An expectation value from energy bounds for a quadratic-plus-quartic potential on the line

(a) A particle on the line has H = −d²/dx² + V with V = x⁴/2 + x²/2 (ħ²/2m = 1). E₀ is its lowest energy among odd states. Enclose ⟨x²⟩₀, the average in the eigenstate of energy E₀.
(b) As in (a), with V = x⁴/2 + 4x².
(c) As in (a), with V = x⁴/2 + 9x².

Bounds are rounded outwards (lower ones down, upper ones up). Gaps and percentages come from the rounded numbers as printed.

(a) Writing ψ = xf(|x|) makes f a radial function in 3 dimensions, with ∇²f = f″ + 2f′/x and weight x². Below, x stands for |x|.

If H + λO ≥ e, then E₀ + λ⟨O⟩₀ ≥ e. With an upper bound on E₀, each sign of λ bounds ⟨O⟩₀ from one side. Here O = x². Take f = (1 + 12x²/25)φ with φ = e^(−x²), so that f′/φ = −24x³/25 − 26x/25. Averaging over the normalized φ², ⟨xⁿ⁺²⟩/⟨xⁿ⟩ = (n + 3)/4, so ⟨x²⟩ = 3/4, ⟨x⁴⟩ = 15/16, ⟨x⁶⟩ = 105/64 and ⟨x⁸⟩ = 945/256. Then
  norm = ⟨144x⁴/625 + 24x²/25 + 1⟩ = 27/125 + 18/25 + 1 = 242/125
  kinetic = ⟨576x⁶/625 + 1248x⁴/625 + 676x²/625⟩ = 189/125 + 234/125 + 507/625 = 2622/625
  potential = ⟨72x⁸/625 + 372x⁶/625 + 49x⁴/50 + x²/2⟩ = 1701/4000 + 1953/2000 + 147/160 + 3/8 = 5391/2000
and E₀ ≤ (2622/625 + 5391/2000)/(242/125) = 68907/19360 < 3.560. That decimal is used below.

For real W(x), integrating ‖f′ + Wf‖² by parts gives H = A†A + U, with A = d/dx + W and U = V + div W − W², where div W = W′ + 2W/x (it is enough to treat f that vanish near x = 0). As A†A ≥ 0, H ≥ inf U, and a number lies under U if the difference can be written with no negative term.

With λ = 2/3, V becomes x⁴/2 + 7x²/6. For W = 3x²/16 + 11x/8,
  div W = 3x/4 + 33/8 and W² = 9x⁴/256 + 33x³/64 + 121x²/64
  U = 119x⁴/256 − 33x³/64 − 139x²/192 + 3x/4 + 33/8
  U − 81/20 = (x − 6/5)²(119x²/256 + 3x/5 + 251/5400) + (1/5400)(x − 33/5)² ≥ 0
so H + (2/3)O ≥ 81/20 = 4.05. Hence ⟨O⟩₀ ≥ (81/20 − 3.56)/(2/3) = 147/200 = 0.735.

With λ = −2/3, V becomes x⁴/2 − x²/6. For W = 17x²/25 + 1/2,
  div W = 68x/25 + 1/x and W² = 289x⁴/625 + 17x²/25 + 1/4
  U = 47x⁴/1250 − 127x²/150 + 68x/25 − 1/4 + 1/x
  x(U − 157/60) = 47x⁵/1250 − 127x³/150 + 68x²/25 − 43x/15 + 1 = (x − 1)²[(x − 2)²(47x/1250 + 2251/10000) + x²/2000 + 121x/7500] + (83/300)(x − 3/5)² ≥ 0
so H − (2/3)O ≥ 157/60 > 2.616. Hence ⟨O⟩₀ ≤ (157/60 − 3.56)/(−2/3) = 283/200 = 1.415.

So 0.735 ≤ ⟨x²⟩₀ ≤ 1.415, a gap of 87% of the observable's standard deviation (0.785). Numerically (uncertified) ⟨x²⟩₀ ≈ 1.0329. On the same scale the lower bound misses it by 38%, and the upper by 49%.

(b) Take f = (1 + x²/4)φ with φ = e^(−21x²/16), so that f′/φ = −21x³/32 − 17x/8. Averaging over the normalized φ², ⟨xⁿ⁺²⟩/⟨xⁿ⟩ = 4(n + 3)/21, so ⟨x²⟩ = 4/7, ⟨x⁴⟩ = 80/147, ⟨x⁶⟩ = 320/441 and ⟨x⁸⟩ = 1280/1029. Then
  norm = ⟨x⁴/16 + x²/2 + 1⟩ = 5/147 + 2/7 + 1 = 194/147
  kinetic = ⟨441x⁶/1024 + 357x⁴/128 + 289x²/64⟩ = 5/16 + 85/56 + 289/112 = 247/56
  potential = ⟨x⁸/32 + x⁶/2 + 5x⁴/2 + 4x²⟩ = 40/1029 + 160/441 + 200/147 + 16/7 = 12496/3087
and E₀ ≤ (247/56 + 12496/3087)/(194/147) < 6.410. That decimal is used below.

With λ = 2/3, V becomes x⁴/2 + 14x²/3. For W = x²/12 + 34x/15,
  div W = x/3 + 34/5 and W² = x⁴/144 + 17x³/45 + 1156x²/225
  U = 71x⁴/144 − 17x³/45 − 106x²/225 + x/3 + 34/5
  U − 169/25 = (x − 9/10)²(71x²/144 + 367x/720 + 677/14400) + 61x/12000 + 307/160000 ≥ 0
so H + (2/3)O ≥ 169/25 = 6.76. Hence ⟨O⟩₀ ≥ (169/25 − 6.41)/(2/3) = 21/40 = 0.525.

With λ = −2/3, V becomes x⁴/2 + 10x²/3. For W = 3x²/25 + 49x/25,
  div W = 12x/25 + 147/25 and W² = 9x⁴/625 + 294x³/625 + 2401x²/625
  U = 607x⁴/1250 − 294x³/625 − 953x²/1875 + 12x/25 + 147/25
  U − 2933/500 = (x − 1)²(607x²/1250 + 313x/625 + 1/8750) + (4/525)(x − 27/20)² ≥ 0
so H − (2/3)O ≥ 2933/500 = 5.866. Hence ⟨O⟩₀ ≤ (2933/500 − 6.41)/(−2/3) = 102/125 = 0.816.

So 0.525 ≤ ⟨x²⟩₀ ≤ 0.816, a gap of 55% of the observable's standard deviation (0.530). Numerically (uncertified) ⟨x²⟩₀ ≈ 0.6653. On the same scale the lower bound misses it by 26%, and the upper by 28%.

(c) Take f = (1 + 3x²/8)φ with φ = e^(−15x²/8), so that f′/φ = −45x³/32 − 3x. Averaging over the normalized φ², ⟨xⁿ⁺²⟩/⟨xⁿ⟩ = 2(n + 3)/15, so ⟨x²⟩ = 2/5, ⟨x⁴⟩ = 4/15, ⟨x⁶⟩ = 56/225 and ⟨x⁸⟩ = 112/375. Then
  norm = ⟨9x⁴/64 + 3x²/4 + 1⟩ = 3/80 + 3/10 + 1 = 107/80
  kinetic = ⟨2025x⁶/1024 + 135x⁴/16 + 9x²⟩ = 63/128 + 9/4 + 18/5 = 4059/640
  potential = ⟨9x⁸/128 + 105x⁶/64 + 29x⁴/4 + 9x²⟩ = 21/1000 + 49/120 + 29/15 + 18/5 = 2236/375
and E₀ ≤ (4059/640 + 2236/375)/(107/80) < 9.200. That decimal is used below.

With λ = 3/2, V becomes x⁴/2 + 21x²/2. For W = 10x/3,
  div W = 10 and W² = 100x²/9
  U = x⁴/2 − 11x²/18 + 10
  U − 157/16 = x⁴/2 − 11x²/18 + 3/16 = (1/2)(x² − 11/18)² + 1/1296 ≥ 0
so H + (3/2)O ≥ 157/16 > 9.812. Hence ⟨O⟩₀ ≥ (157/16 − 9.2)/(3/2) = 49/120 > 0.408.

With λ = −3/2, V becomes x⁴/2 + 15x²/2. For W = 2x²/25 + 14x/5,
  div W = 8x/25 + 42/5 and W² = 4x⁴/625 + 56x³/125 + 196x²/25
  U = 617x⁴/1250 − 56x³/125 − 17x²/50 + 8x/25 + 42/5
  U − 42/5 = 617x⁴/1250 − 56x³/125 − 17x²/50 + 8x/25 = x(x − 5/6)²(617x/1250 + 749/3000) + (1/8)x(x − 16/15)² + 19x/4320 ≥ 0
so H − (3/2)O ≥ 42/5 = 8.4. Hence ⟨O⟩₀ ≤ (42/5 − 9.2)/(−3/2) = 8/15 < 0.534.

So 0.408 ≤ ⟨x²⟩₀ ≤ 0.534, a gap of 32% of the observable's standard deviation (0.388). Numerically (uncertified) ⟨x²⟩₀ ≈ 0.4794. On the same scale the lower bound misses it by 18%, and the upper by 14%.